Inner projections for Hooke's atom

Two electrons in ℝ³ have H = ½(p₁² + p₂² + r₁² + r₂²) + V in oscillator units, with V = 10/r at distance r. In atomic units that is ω = 1/100. E is the second level with relative angular momentum 4 (a singlet) and an unexcited centre of mass.

Bounds are rounded outwards (lower ones down, upper ones up). Gaps come from the printed numbers.

Write the state as f(r) times the free r⁴ exp(−r²/4). On f, H = 7 + K + V, and means ⟨…⟩ have the weight r¹⁰ exp(−r²/2). Here Krᵏ = k rᵏ − k(k + 9) rᵏ⁻², so Kr = −10/r + r, Kr² = −22 + 2r² and Kr³ = −36r + 3r³. Its levels are 0, 2, 4, 6, 8, … ⟨Krᵏ⟩ = 0 and ⟨r⟩ = μ = (256/63)√(2/π) ≈ 3.242198 give ⟨r⁻¹⟩ = (1/10)μ, ⟨r²⟩ = 11, ⟨r³⟩ = 12μ, ⟨r⁴⟩ = 143, ⟨r⁵⟩ = 168μ, ⟨r⁶⟩ = 2145 and ⟨r⁷⟩ = 2688μ.

Schwarz's inequality gives V ≥ |g⟩⟨g|/⟨g²/V⟩ for any g. Choosing g = (K − ε)f makes this weaker repulsion solvable: it lifts as many of K's levels above ε as the quadratic form G = ⟨fg⟩ + ⟨g²/V⟩ has negative directions. Try f = 1 − (1/11)r², with Kf = 2 − (2/11)r² and 1/V = r/10:
⟨f²⟩ = ⟨1 − (2/11)r² + (1/121)r⁴⟩ = 1 − 2 + 13/11 = 2/11
⟨rf²⟩ = ⟨r − (2/11)r³ + (1/121)r⁵⟩ = μ − (24/11)μ + (168/121)μ = (25/121)μ.
So G ≈ 0.066988(ε − 2)² − 0.18182(ε − 2), negative from 2.000 to 4.714. K's next level is 4, so this proves only E − 7 ≥ 4.

At ε = 4.908, two of three levels must be lifted:
f = 1 + 4.083r − 2.503r² + 0.3443r³
g = −40.83/r + 50.158 − 28.351164r + 7.278724r² − 0.6569244r³
⟨fg⟩ ≈ −0.9778
⟨g²/V⟩ ≈ 0.4565;
f = 1 − 0.9479r + 0.7125r² − 0.1411r³
g = 9.479/r − 20.583 + 8.7839932r − 2.07195r² + 0.2692188r³
⟨fg⟩ ≈ −2.488673
⟨g²/V⟩ ≈ 2.488452.
G ≈ [[−0.5213, −4.89×10⁻⁶], [−4.89×10⁻⁶, −0.000221]] is negative definite, so E − 7 ≥ 4.908. Bazley's projection on 2, 3, 4, 8 and 16 of K's eigenfunctions gives 4.000, 4.90954, 4.90954, 4.909692 and 4.9097119.

Building f from the first n of 1, r, r², …, with Rayleigh–Ritz in the same, encloses E − 7. Gaps are relative to V's shift of this level, about 2.91.
n | lower | upper | gap | time
3 | 3.99 | 4.98 | 34% | 10 ms
4 | 4.9082 | 4.9114 | 0.11% | 10 ms
6 | 4.90971307263 | 4.90971307310 | 1.6×10⁻⁸% | 20 ms
So 11.90971307263 ≤ E ≤ 11.90971307310.